Local-energy lower bounds in the M = 0⁺ sector of charges −3, −1, +3 with masses 3, 1, 3 in a plane

Particles 1, 2 and 3 have charges −3, −1, +3 and masses 3, 1, 3, and move in a continuous plane, with 1/r potentials. With ħ = 1,
H = p₁²/6 + p₂²/2 + p₃²/6 − 9/r₁ − 3/r₂ + 3/r₁₂,
where r₁ and r₂ are measured from particle 3 and p₃ = −p₁ − p₂.
The M = 0⁺ sector has angular momentum 0 and even parity under reflection. Its continuum starts at E∞ = −243, the 1s energy of the pair (1, 3), whose reduced mass is 1.5. Bound the bottom E₁ of its spectrum from below without knowing any higher level, with gaps relative to |E∞|.

Bounds are rounded outwards (lower ones down, upper ones up). Gaps come from the printed numbers, as does the final percentage, which is rounded up.

Barta's inequality. Take φ = exp(−S), which needn't be normalizable. Writing ψ = φf gives ⟨H⟩ = ∫ |φ|² Σᵢ|∇ᵢf|²/(2mᵢ) + ⟨Hφ/φ⟩, so E₁ is at least the infimum of the local energy Hφ/φ = V + Σᵢ(ΔᵢS − |∇ᵢS|²)/(2mᵢ). The poles of the potential V cancel if S's slope in each distance is exactly that pair's reduced mass times its attraction, divided by ½ (in a plane), here 1.5 × 9/0.5, 0.75 × 3/0.5 and −0.75 × 3/0.5. That gives S₀ = 27r₁ + 4.5r₂ − 4.5r₁₂ and, with θᵢ the angle at particle i,
Hφ/φ = −270 + 40.5 cos θ₁ + 20.25 cos θ₂ − 40.5 cos θ₃.
This is least on a straight line, since a stationary triangle would need all three cosines' coefficients to share a strict sign. With particle 1, 2 or 3 in the middle it is −330.75, −290.25 or −168.75, so E₁ ≥ −330.75. Dropping the repulsion and p₃² gives −504, which is worse. From above, 111 Hylleraas terms reach only −242.99934, so the bound is E₁ ≤ E∞ ≤ −243.00000.

Cubic corrections. Take S = S₀ + P/(ℓ² + r₁² + r₂²) with ℓ = 0.07, where the cubic P leaves those slopes unchanged wherever two particles meet. Hφ/φ is concave in P, so the best P solves a convex problem. Its terms were dropped one at a time, always the one least missed on a sample of triangles. The table admits them in the reverse order, and gives the best bound so far:
term added | E₁ ≥ | gap/|E∞|
r₂(r₁² − r₁₂²) | −330.75 | 0.36
r₁₂² | −306.4 | 0.26
r₁³ | −275.9 | 0.14
[r₁r₂(r₁ + r₂ − r₁₂) + r₁₂(r₁² + r₂²)/2] | −263.9 | 0.086
r₁₂³ | −263.7 | 0.085
r₂³ | −263.4 | 0.084
r₁(r₂² − r₁₂²) | −257 | 0.058
r₁² | −253.8 | 0.044
r₂² | −251.62 | 0.035
r₁₂(r₁² − r₂²) | −251.52 | 0.035
With all the terms, ℓ = 0.03 gives −257.5, ℓ = 0.2 gives −261.1 and ℓ = 0.5 gives −281.8.

Certificates. Clearing denominators turns Hφ/φ − E into a polynomial of degree 11, and its Bernstein coefficients are checked to be nonnegative on boxes of size and shape that cover all triangles, however large. With P's coefficients rounded, which can cost a little,
P = 0.21r₁₂² − 2.4r₁³ − 1.9r₂(r₁² − r₁₂²) proves E₁ ≥ −276.5;
P = 0.14r₁₂² − 4.4r₁³ − 2.2r₂(r₁² − r₁₂²) + 1.1[r₁r₂(r₁ + r₂ − r₁₂) + r₁₂(r₁² + r₂²)/2] proves E₁ ≥ −264.4;
P = 0.15r₁² + 0.103r₁₂² − 6.65r₁³ − 1.61r₂³ − 1.52r₁₂³ − 2.85r₁(r₂² − r₁₂²) − 4.04r₂(r₁² − r₁₂²) + 4.77[r₁r₂(r₁ + r₂ − r₁₂) + r₁₂(r₁² + r₂²)/2] proves E₁ ≥ −253.8. On a few triangles, the local energy of S₀ compares as follows with that for the last P, whose three parts use the unrounded slopes:
r₁, r₂, r₁₂ | Hφ/φ for S₀ | S's three slopes | V | terms linear in S | quadratic term | Hφ/φ
0.02, 0.04, 0.02 | −331 | 27.1, 4.19, −2.76 | −375.000 | 460.505 | −313.254 | −227.749
0.02, 0.1, 0.12 | −169 | 27.0, 3.42, 1.05 | −455 | 457 | −233 | −231
0.04, 0.02, 0.02 | −290 | 24.9, 4.81, −2.90 | −225 | 283 | −257 | −199
0.04, 0.06, 0.08 | −214 | 25.5, 4.71, −0.0174 | −237.5 | 228.5 | −221.4 | −230.4
0.04, 0.2, 0.2 | −250 | 26.5, 2.00, 1.71 | −225 | 222 | −245 | −248
0.08, 0.1, 0.02 | −331 | 24.2, 4.83, −3.16 | 8 | 43 | −266 | −215
0.1, 0.04, 0.08 | −265 | 20.7, 5.95, −0.419 | −127.5 | 179.7 | −190.7 | −138.5
0.12, 0.16, 0.2 | −230 | 22.0, 4.28, 1.25 | −79 | 56 | −184 | −207

What holds the cubic bound down at ℓ = 0.07. The dual optimum (uncertified) is a distribution over the triangles where Hφ/φ is least. Each row merges nearby triangles and shows the heaviest:
weight | r₁, r₂, r₁₂
49% | 0.038, 0.131, 0.156
15% | infinitely large, as 1.00 : 1.00 : ≈ 0 (flat)
14% | infinitely large, as ≈ 0 : 1.00 : 1.00 (flat)
12% | 0.009, 0.101, 0.092 (flat)
9% | 0.0282, 0.0282, ≈ 0 (flat)
1% | 0.0403, ≈ 0, 0.0403 (flat)
< 1% | all others

Higher degrees. Take S = S₀ + P/(ℓ² + r₁² + r₂²)ⁿ, with P of degree 2n + 1 and ℓ from a coarse scan:
n | coefficients | ℓ | E₁ ≥ | gap/|E∞| | seconds
1 | 10 | 0.07 | −251.52 | 0.035 | 1
2 | 40 | 0.05 | −243.197 | 8.1e-4 | 9
3 | 98 | 0.07 | −243.00595 | 2.4e-5 | 60
So −243.00595 ≤ E₁ ≤ −243.00000. That doesn't decide whether particle 2 binds, but any binding is under 0.0025% of |E∞|.